The ground-state spin of spins 1 on a sawtooth chain of 6 triangles

All 13 sites have spin s = 1. H = Σ J Sᵢ·Sⱼ over 18 bonds:
J = 1 on the path 1–2–…–13, 1–3, 3–5, 5–7, 7–9, 9–11, 11–13
Without diagonalizing, which total spin from 0 to 13 has the least energy E(S)? M is the total Sᶻ.

Bounds are rounded outwards (lower ones down, upper ones up). Differences and the percentage come from the printed bounds.

Lieb–Mattis fails on the loop 1–2–3–1, with its 3 antiferromagnetic bonds. A best collinear state turns 3, 7, 11 down and frustrates 1–2, 4–5, 5–6, 8–9, 9–10, 12–13, for an energy −18 + 2×6 = −6 and |M| = 7. Others tie with it at |M| = 1, 3 and 5. A matrix-product state certifies E(1) ≤ −14.444. Any sector with a lower bound above that is out.

Split H − 2M into solvable pieces, whose minima add up to a lower bound. S(A) sums the spins on the sites A. M′ is a piece's own M:
  0.5 S(1,2,3)² − M′ is least at spin 0: 0.5×0 − 1×0 = 0; likewise S(11,12,13)²
  0.5 S(3,4,5)² − M′ is least at spin 0: 0.5×0 − 1×0 = 0; likewise S(9,10,11)²
  0.5 S(5,6,7)² − M′ is least at spin 0: 0.5×0 − 1×0 = 0; likewise S(7,8,9)²
The pieces' fields total 1 on 1, 2, 4, 6, 8, 10, 12, 13; 2×1 = 2 on 3, 5, 7, 9, 11. The field missing on single spins costs at most 8×1×1 = 8. Subtract the squares' s(s+1) terms, 18. The sum is −8 − 18 = −26, so at M = S, E(S) ≥ −26 + 2S. That reaches −14.444 at S ≈ 5.78, and excludes S ≥ 6.

A moment bound minimizes ⟨H⟩ requiring only ⟨O†O⟩ ≥ 0 for spin polynomials O of a given degree (at degree 3, scalars and vectors on connected sites), and that S² acts as S(S+1) in the moments used. Optimality adds two facts about a sector's lowest state: ⟨[H, Sᵢ·Sⱼ×Sₖ]⟩ = 0, and ⟨[O, [H, O]]⟩ ≥ 0 for O = Σ c Sᵢ·Sⱼ. Certified bounds on E(S) (costs are for S = 1), with a dash where one wasn't run:
S | multiplets | degree 1 (31 moments, <0.1 s) ≥ | degree 2 (934, 0.7 s) ≥ | + optimality (934, 1 s) ≥ | + degree 3 (2568, 7 s) ≥ | trial ≤
0 | 11,298 | −18.001 | −15.091 | −14.976 | −14.544 | −14.440
1 | 30,537 | −18.001 | −15.104 | −14.984 | −14.543 | −14.444
2 | 41,262 | −18.001 | −14.941 | −14.828 | −14.407 | −14.221
3 | 42,042 | −18.001 | −14.476 | −14.349 | – | –
4 | 35,178 | −17.916 | −13.687 | – | – | –
5 | 24,882 | −17.529 | −12.587 | – | – | –
The spins not listed are already excluded.

Degree 1 removes none; degree 2 removes S = 4 and 5; optimality removes S = 3; degree 3 removes S = 2. E(1) is enclosed to 0.099 (0.69% of 14.444). The bounds don't decide between S = 0 and 1. The trial energy for S = 0 is 0.004 above that for 1, and E(0) is enclosed to 0.104.

Uncertified mean ⟨Sᶻᵢ⟩ at M = S = 1 in the last relaxation (trial state in brackets): 0.18 (0.22) on {1,2,12,13}, −0.25 (−0.30) on {3,11}, 0.43 (0.46) on {4,10}, −0.15 (−0.13) on {5,9}, 0.08 (−0.05) on {6,8}, 0.07 (0.15) on {7}. Over all sites they add up to M, apart from rounding.